Error bounds on the occupation of 9b₂ in barrelene

Barrelene, C₈H₈, has the SMILES C1=CC2C=CC1C=C2, whose order numbers its heavy atoms. The conformer taken has these (x, y, z) in Å and their images under x → −x and y → −y: C1 (1.23, 0.67, −0.71), C3 (0, −1.27, 0), C7 (0, 0.67, 1.42), H on C1 (1.99, 1.30, −1.15), H on C3 (0, −2.36, 0), H on C7 (0, 1.30, 2.30). Ĥ is the Coulomb Hamiltonian of 2 electrons (54 more are frozen) in 21 orbitals: 6b₁² of Hartree–Fock (RHF) in 6-31G, and the 20 virtual combinations closest to the STO-3G space. Its rounded integrals define a finite-basis problem, not the continuum one. Energies are in mEh, with totals counted from E(RHF) = −307.392 Eh. The lowest Fock levels are 6b₁ −295, 9b₂ 261, 4a₂ 261, 5a₂ 338 and 12a₁ 526 (46% on H). Percentages are uncertified weights of orbitals on atoms (all H together) and, below, of vectors in excitations i → a of the RHF determinant (only the largest are listed).

ψ is the lowest of 72 ¹A₁ states (in C₂v), and A is the occupation of 9b₂, the number of electrons in that orbital. Operators are projected on these states. Enclose ⟨A⟩ in ψ from the means E, a and standard deviations σ, Δ of Ĥ, A in trial states φ: the normalized Møller–Plesset wavefunctions through a given order. A sharp floor under the second level may be used. Bounds are rounded outwards. Widths are taken from the printed bounds; other table entries, intermediate steps and diagnostics use unrounded values.

As an exception, ratios quoted in the text come from the printed numbers. Bounds on sin θ are rounded up, and the worst-case cos θ down.

The one-electron matrix of A has the rounded eigenvalues 0 (×20), 1. Filling the unrounded ones from either end with 1 pair gives A₋ = 0 ≤ A ≤ A₊ = 2. The determinant is an eigenstate of A, with Δ = 0, and its σ² = 96.3² is 42% 6b₁² → 5a₂², 22% 6b₁² → 4a₂² and 22% 6b₁² → 9b₂². The second ¹A₁ level (30% 6b₁² → 9b₂²), rounded down, is β = 560. A verified Cholesky factorization of Ĥ − β plus a rank-one term proves that only ψ lies below it (this step needs the whole matrix, and is not timed below).

Write ψ = φ cos θ + χ sin θ, with χ ⊥ φ. Any admixture of levels above β adds to the spread of φ's energy, so (Temple, Eckart) tan θ ≤ σ/(β − E), which for order 1 is 19.13/(560 + 8.8): at worst, sin θ = 0.03362 and cos θ = 0.99943. If B ⪰ 0 has mean b in φ, Cauchy–Schwarz gives ⟨B⟩ ≥ ⟨ψ|B|φ⟩²/b ≥ (b cos θ − Δ sin θ)²/b for a positive bracket (Weinhold). Here a = 0.003 and Δ = 0.08178. For B = A the bracket is 0.003×0.99943 − 0.08178×0.03362 = 0.0002, which adds next to nothing to A₋. For B = 2 − A the bracket is 1.997×0.99943 − 0.08178×0.03362 = 1.993, so ⟨A⟩ ≤ 2 − 1.993²/1.997 < 0.012.

The same steps for each trial state, with the milliseconds taken to find it, give:
φ | dimension | ms | E | σ | a | Δ | sin θ ≤ | lower | upper
RHF | 1 | <0.1 | 0.0 | 96.3 | 0.000 | 0 | 0.170 | A₋ | 0.058
order 1 | 72 | <0.1 | −8.8 | 19.1 | 0.003 | 0.0818 | 0.0337 | A₋ | 0.012
order 2 | 72 | 0.1 | −9.2 | 4.26 | 0.0051 | 0.0999 | 0.00749 | 0.0036 | 0.0067
order 3 | 72 | 0.1 | −9.2 | 1.15 | 0.00549 | 0.104 | 0.00203 | 0.00507 | 0.00593
order 4 | 72 | 0.2 | −9.2 | 0.390 | 0.00561 | 0.105 | 0.000685 | 0.00546 | 0.00576
order 6 | 72 | 0.2 | −9.2 | 0.0632 | 0.005659 | 0.106 | 0.000112 | 0.005635 | 0.005683

The width at order 6 is 0.85% of 0.00567, the distance from RHF's 0 to the uncertified true 0.00567.

Diagonalization (uncertified) gives E₀ = −9.23 and ⟨A⟩ = 0.0056701, and locates the slack. For some of the trial states, the table compares the bound on sin θ that an exact E₀ would allow with the true value, and then shows what the error χ is made of and how much it changes ⟨A⟩:
φ | E − E₀ | Eckart's √((E − E₀)/(β − E₀)) | true sin θ | χ | cosine of χ and (A − a)φ | linear term, sin 2θ ⟨χ, Aφ⟩ | ⟨A⟩ − a
order 1 | 0.40 | 0.027 | 0.021 | 99% doubles | 0.57 | 0.0020 | 0.0023
order 2 | 0.021 | 0.0061 | 0.0050 | 99% doubles | 0.60 | 0.00060 | 0.00062
order 3 | 0.0016 | 0.0017 | 0.0014 | 99.7% doubles | 0.59 | 0.00018 | 0.00018
order 4 | 0.00020 | 0.00059 | 0.00052 | 99.9% doubles | 0.55 | 6.1×10⁻⁵ | 6.1×10⁻⁵

At order 2, the bound on sin θ is 1.5 times the truth: it allows for an error only 569 above E₀, while the root-mean-square excitation is 855.

With order 6's sin θ ≤ 0.000112, other observables are bounded too:
observable | range | RHF | a | Δ | lower | upper
number of promoted electrons, the total occupation of the orbitals that RHF leaves empty | [0, 2] | 0 | 0.019160 | 0.195 | 0.019116 | 0.019204
spatial extent, Σr² over the 2 active electrons, about the centre of nuclear charge (in a₀²) | [12.2, 45.5] | 26.0139 | 25.98667 | 0.343 | 25.98659 | 25.98675